Handy–Bessis bounds for the potential −2/r + 4r² + r⁴ + r⁶ (three dimensions, ℓ = 2)

A particle in three dimensions has H = ½p² + V(r), with V = −2/r + 4r² + r⁴ + r⁶ and ħ = m = 1. Its angular momentum is ℓ = 2. Bound the lowest level of this sector, E₀.

Bounds, including derived ones, are rounded outwards (lower ones down, upper ones up). Widths come from the printed numbers.

The reduced radial function u obeys −0.5u″ + Uu = Eu, with U = 3r⁻² − 2r⁻¹ + 4r² + r⁴ + r⁶, and vanishes at the origin like r³. The lowest state has no node, so μₜ = ∫rᵗ Gu dr, with G = r³, are the moments of a positive measure. For a test function Gh, (H − E)Gh = GR with
  R = −0.5h″ − 3r⁻¹h′ + (r⁶ + r⁴ + 4r² − 2r⁻¹ − E)h.
At E = E₀, ∫GRu dr = 0. Taking h = rᵗ gives
  μₜ₊₆ + μₜ₊₄ + 4μₜ₊₂ − Eμₜ − 2μₜ₋₁ − 0.5t(t + 5)μₜ₋₂ = 0
With μ₀ = 1, in terms of E, μ₁, μ₋₁, μ₂, μ₃, μ₄ and μ₅,
  μ₆ = E + 2μ₋₁ − 4μ₂ − μ₄
  μ₇ = 2 + Eμ₁ + 3μ₋₁ − 4μ₃ − μ₅
  μ₈ = 7 − E + 2μ₁ − 2μ₋₁ + 4μ₂ + Eμ₂ − 3μ₄
  μ₉ = −2 + 12μ₁ − Eμ₁ − 3μ₋₁ + 2μ₂ + 4μ₃ + Eμ₃ − 3μ₅

Their Hankel matrix must be positive, also when weighted by r⁻¹. For instance,
  μ₄μ₆ − μ₅² = Eμ₄ − 4μ₂μ₄ − μ₄² + 2μ₄μ₋₁ − μ₅² ≥ 0
  μ₅μ₇ − μ₆² = −E² + 8Eμ₂ + 2Eμ₄ + 2μ₅ − 4Eμ₋₁ + Eμ₁μ₅ − 16μ₂² − 8μ₂μ₄ + 16μ₂μ₋₁ − 4μ₃μ₅ − μ₄² + 4μ₄μ₋₁ − μ₅² + 3μ₅μ₋₁ − 4μ₋₁² ≥ 0
Where that fails, some h has R > 0, which the integral above forbids at E₀. At E = 7,
  h = r² − 3r + 2.33
  h′ = 2r − 3
  h″ = 2
  R = r⁸ − 3r⁷ + 3.33r⁶ − 3r⁵ + 6.33r⁴ − 12r³ + 2.32r² + 19r − 17.31 + 4.34r⁻¹
R is positive for r > 0, with minimum 0.22 at r ≈ 0.559. As h > 0 too, the local energy E + R/h exceeds E, and E₀ > 7 (Barta).
At E = 14,
  h = r⁴ − 4r³ + 4r² + 1.6r − 2.93
  h′ = 4r³ − 12r² + 8r + 1.6
  h″ = 12r² − 24r + 8
  R = r¹⁰ − 4r⁹ + 5r⁸ − 2.4r⁷ + 5.07r⁶ − 14.4r⁵ − 0.93r⁴ + 60.4r³ − 77.72r² + 17.6r + 9.82 + 1.06r⁻¹
R is positive for r > 0, with minimum 0.080 at r ≈ 1.15. Here h changes sign at r ≈ 1.35. Kept only where h < 0, so that hR < 0, the test function is a trial state of energy below E, so E₀ < 14.
The table has the best bounds found as more moments are used, each with an exactly checked h. Diagonalization guides the search for E. The interval's width is relative to the first excitation energy in this sector, E₁ − E₀ ≈ 10.2.

moments up to | matrix size | E₀ | width | seconds
r⁶ | 4 | none | — | 0.02
r⁸ | 5 | ≥ 7.7 | — | 0.04
r¹⁰ | 6 | [9.4, 12.9] | 0.34 | 0.05
r¹² | 7 | [9.92, 10.19] | 0.026 | 0.05
r¹⁴ | 8 | [10.104, 10.142] | 0.0037 | 0.07
r¹⁶ | 9 | [10.1088, 10.1127] | 3.8×10⁻⁴ | 0.08
r²⁰ | 11 | [10.11129, 10.11145] | 1.6×10⁻⁵ | 0.1
r²⁴ | 13 | [10.1113563, 10.1113614] | 5.0×10⁻⁷ | 0.1
r²⁸ | 15 | [10.1113576, 10.1113579] | 2.9×10⁻⁸ | 0.3

With moments up to r¹²: without the matrix weighted by r⁻¹, only E₀ ≥ 6.8 is found. Any positive factor may multiply both the measure and the test function, which changes the recursion. With moments up to r¹², and factors scaled to the diagonalized state's size:

factor | E₀ | width
exp(−2r) | [10.03, 10.26] | 0.023
exp(−4r) | [9.95, 10.20] | 0.025
exp(−10r) | [9.73, 11.0] | 0.12
exp(−r²) | [10.085, 10.127] | 0.0041
exp(−2r²) | [10.1072, 10.136] | 0.0028
exp(−6r²) | [−33.5, 11.9] | 4.5

With the factor exp(−2r²),
  R = −0.5h″ + (4r − 3r⁻¹)h′ + (r⁶ + r⁴ − 4r² + 14 − 2r⁻¹ − E)h
  μₜ₊₆ + μₜ₊₄ − 4μₜ₊₂ + [2(2t + 7) − E]μₜ − 2μₜ₋₁ − 0.5t(t + 5)μₜ₋₂ = 0
At E = 9.97,
  h = r⁴ − 4.5r³ + 6.4r² − 4.4r + 3.5
  h′ = 4r³ − 13.5r² + 12.8r − 4.4
  h″ = 12r² − 27r + 12.8
  R = r¹⁰ − 4.5r⁹ + 7.4r⁸ − 8.9r⁷ + 5.9r⁶ + 13.6r⁵ − 2.07r⁴ − 56.535r³ + 53.992r² + 5.868r − 21.895 + 6.2r⁻¹
R is positive for r > 0, with minimum 0.053 at r ≈ 1.03. Also h > 0, so E₀ > 9.97.
At E = 10.2,
  h = r⁴ + 40r³ − 70r² + 63r − 107
  h′ = 4r³ + 120r² − 140r + 63
  h″ = 12r² + 240r − 140
  R = r¹⁰ + 40r⁹ − 69r⁸ + 103r⁷ − 181r⁶ − 97r⁵ + 192.8r⁴ + 378r³ − 496r² + 151.4r − 42.6 + 25r⁻¹
R is positive for r > 0, with minimum 0.36 at r ≈ 0.731. Here h changes sign at r ≈ 1.69, so E₀ < 10.2.

moments up to | E₀ with this factor | width | seconds
r⁶ | none | — | 0.02
r⁸ | [9.2, 10.49] | 0.13 | 0.04
r¹⁰ | [10.00, 10.18] | 0.018 | 0.05
r¹² | [10.1072, 10.136] | 0.0028 | 0.06
r¹⁴ | [10.1078, 10.1121] | 4.2×10⁻⁴ | 0.06
r¹⁶ | [10.11106, 10.11170] | 6.3×10⁻⁵ | 0.09
r²⁰ | [10.111343, 10.1113599] | 1.7×10⁻⁶ | 0.1
r²⁴ | [10.1113575, 10.1113580] | 4.9×10⁻⁸ | 0.2

Together, these bounds put E₀ in [10.1113576, 10.1113579].

Let E* be the lowest level for ℓ = 3. With test functions r⁴ exp(−2r²) h,
  R = −0.5h″ + (4r − 4r⁻¹)h′ + (r⁶ + r⁴ − 4r² + 18 − 2r⁻¹ − E)h
  μₜ₊₆ + μₜ₊₄ − 4μₜ₊₂ + [2(2t + 9) − E]μₜ − 2μₜ₋₁ − 0.5t(t + 7)μₜ₋₂ = 0
  μ₆ = −18 + E + 2μ₋₁ + 4μ₂ − μ₄
  μ₇ = 2 − 22μ₁ + Eμ₁ + 4μ₋₁ + 4μ₃ − μ₅
  μ₈ = 27 − E + 2μ₁ − 2μ₋₁ − 30μ₂ + Eμ₂ + 5μ₄
At E = 14.64,
  h = r⁴ − 4.3r³ + 6r² − 4r + 2.6
  h′ = 4r³ − 12.9r² + 12r − 4
  h″ = 12r² − 25.8r + 12
  R = r¹⁰ − 4.3r⁹ + 7r⁸ − 8.3r⁷ + 4.6r⁶ + 13.2r⁵ − 2.04r⁴ − 52.048r³ + 44.36r² + 23.06r − 37.264 + 10.8r⁻¹
R is positive for r > 0, with minimum 0.025 at r ≈ 1.12. Also h > 0, so E* > 14.64.
At E = 15.1,
  h = r² − r − 1.3
  h′ = 2r − 1
  h″ = 2
  R = r⁸ − r⁷ − 0.3r⁶ − r⁵ − 5.3r⁴ + 4r³ + 16.1r² − 8.9r − 10.77 + 6.6r⁻¹
R is positive for r > 0, with minimum 0.086 at r ≈ 0.778. Here h changes sign at r ≈ 1.74, so E* < 15.1.
Moments up to r²⁴ put E* in [14.7535595, 14.7535601], and E* − E₀ in [4.6422016, 4.6422025].